Onsager's lower bound for Cm⁵²⁺

Cm⁵²⁺ (ruthenium-like curium) has 44 electrons and a fixed nucleus, with H = Σᵢ(−½∇ᵢ² − 96/rᵢ) + W (continuum, nonrelativistic, atomic units), where W sums 1/rᵢⱼ over 946 pairs. Bound its lowest energy E by replacing W with a one-electron potential.

Bounds are rounded outwards (lower ones down, upper ones up). Gaps and percentages come from the printed numbers.

The Hartree–Fock determinant [Kr] 4d⁸ ³F gives E ≤ −26473. Its repulsion, 5226, is a spherical Hartree energy of 5582 less X = 356 for exchange and self-interaction. Dropping W leaves hydrogenic shells with 2, 8, 18 and 16 electrons, so E ≥ −96²(2/2 + 8/8 + 18/18 + 16/32) = −32256.

Smear each electron into a unit cloud ∝ exp(−|x − xᵢ|²/s²). By Newton's theorem two clouds repel by at most 1/rᵢⱼ, and the 44 clouds minus any screening charge σ have positive Coulomb energy, a square that we drop. If σ is a sum of Gaussians with charges q and radii a,

W ≥ Σᵢu(rᵢ) − D,  u(r) = Σq erf(r/√(a² + s²))/r − 1/(√(2π)s),  D = ΣΣqq′/√(π(a² + a′²)).

The electrons are now independent, so E is at least the sum of the 44 lowest levels of −½∇² − 96/r + u, less D. One Gaussian, with q = 38.8, a = 0.12 and s = 0.036, makes u = 38.8 erf(r/√0.015696)/r − 1/(0.036√(2π)) and D = 38.8²/(0.12√(2π)) ≤ 5004.87. Sturm counts bound the levels from below, per electron: 1s² −4272.02, 2s² −843.93, 2p⁶ −835.82, 3s² −285.24, 3p⁶ −275.80, 3d¹⁰ −254.14, 4s² −146.30, 4p⁶ −141.74, 4d⁸ −132.14, so E ≥ −22213.66 − 5004.87 ≥ −27219.

Mean radii run from 0.016 to 0.32, so let each electron take, at each r, the allowed s that makes u largest. Each row refits the parameters (the first four rows start from the later ones), and its gap is measured from −26473.

Gaussians in σ | total charge | allowed widths | E ≥ | gap | gap/X | seconds
1 | 38.8 | 0.036 | −27219 | 746 | 2.10 | 0.6
4 | 44.17 | 0.032 | −27054 | 581 | 1.63 | 0.6
4 | 44.1 | 0.02, 0.057 | −26895 | 422 | 1.19 | 0.8
4 | 44.26 | 0.017, 0.037, 0.086 | −26852 | 379 | 1.06 | 0.9
1 | 37.4 | all | −27068 | 595 | 1.67 | 0.5
2 | 42.8 | all | −26836 | 363 | 1.02 | 0.5
3 | 43.7 | all | −26812 | 339 | 0.952 | 1
4 | 44 | all | −26810 | 337 | 0.947 | 2

Of the first row's gap, more Gaussians alone remove 22%, free widths alone 20%, and both 55%.

With the single width 0.032, (q, a) = (0.97, 0.033), (4.7, 0.045), (16.1, 0.096), (22.4, 0.25) gives D ≤ 5240.67 and, per electron, the lower bounds 1s² −4227.13, 2s² −827.74, 2p⁶ −813.20, 3s² −284.55, 3p⁶ −275.00, 3d¹⁰ −253.90, 4s² −137.78, 4p⁶ −133.17, 4d⁸ −123.85, so E ≥ −21812.42 − 5240.67 ≥ −27054.

The last row's (q, a) = (1.6, 0.015), (5.2, 0.041), (16, 0.1), (21.2, 0.26) gives D ≤ 5404.99 (the unrounded sum of self-energies near 68.1, 263, 1021, 690 and cross terms near 215, 286, 147, 869, 473, 1374). At a few radii, with one term for each Gaussian and the smeared electron's self-energy last, adding the terms as rounded:

r | best s | u(r) | screened charge 96 − ru
0.01 | 0.011 | 88 + 136 + 179 + 92 − 36 = 459 | 91.4
0.02 | 0.014 | 67 + 126 + 176 + 92 − 28 = 433 | 87.3
0.05 | 0.022 | 31.7 + 90.6 + 163.3 + 90.6 − 18.1 = 358.1 | 78.1
0.1 | 0.036 | 16.0 + 51.5 + 130.7 + 86.9 − 11.1 = 274.0 | 68.6
0.2 | 0.066 | 8.0 + 26.0 + 78.5 + 75.1 − 6.0 = 181.6 | 59.7
0.5 | 0.18 | 3.20 + 10.40 + 31.98 + 41.33 − 2.22 = 84.69 | 53.7

Its lowest levels, beside those of the bare nucleus:

subshell | electrons | −96²/2n² | level ≥ | running sum
1s | 2 | −4608 | −4164.82 | −8329.64
2s | 2 | −1152 | −815.77 | −9961.18
2p | 6 | −1152 | −795.65 | −14735.08
3s | 2 | −512 | −280.57 | −15296.22
3p | 6 | −512 | −270.60 | −16919.82
3d | 10 | −512 | −251.65 | −19436.32
4s | 2 | −288 | −131.40 | −19699.12
4p | 6 | −288 | −126.71 | −20459.38
4d | 8 | −288 | −118.10 | −21404.18

So E ≥ −21404.18 − 5404.99 ≥ −26810, and the gap of 337 is 1.3% of the upper bound's size and 6.4% of the repulsion. Deleting each Gaussian in turn, without refitting, costs 65, 294, 1130 and 710.

Evaluating each step in the determinant splits the gap (uncertified):

source | first row | last row
smearing | 327.3 | 148.8
square: clouds about their spherical mean | 253.4 | 185.0
square: that mean minus σ | 150.6 | 0.3
the rest: orbital relaxation, mesh and rounding | 14.7 | 2.9

The hole energy, u minus the potential of σ, stands in for exchange. Per electron:

orbital | ⟨r⟩ | s there | exchange | hole energy | ratio
1s | 0.016 | 0.012 | −33.9 | −51.3 | 1.5
2s | 0.066 | 0.027 | −14.2 | −24.6 | 1.7
2p | 0.055 | 0.024 | −14.2 | −27.3 | 1.9
3s | 0.16 | 0.053 | −7.00 | −12.8 | 1.8
3p | 0.15 | 0.050 | −6.86 | −13.5 | 2.0
3d | 0.13 | 0.044 | −6.71 | −14.5 | 2.2
4s | 0.32 | 0.11 | −3.62 | −6.86 | 1.9
4p | 0.31 | 0.10 | −3.40 | −7.06 | 2.1
4d | 0.30 | 0.099 | −3.13 | −7.24 | 2.3

Summed over the determinant's electrons, hole energies overshoot exchange by 35, 99, 129 and 61 in shells n = 1, 2, 3 and 4. The gap is 2.9 times the 4d orbital's binding energy, 116.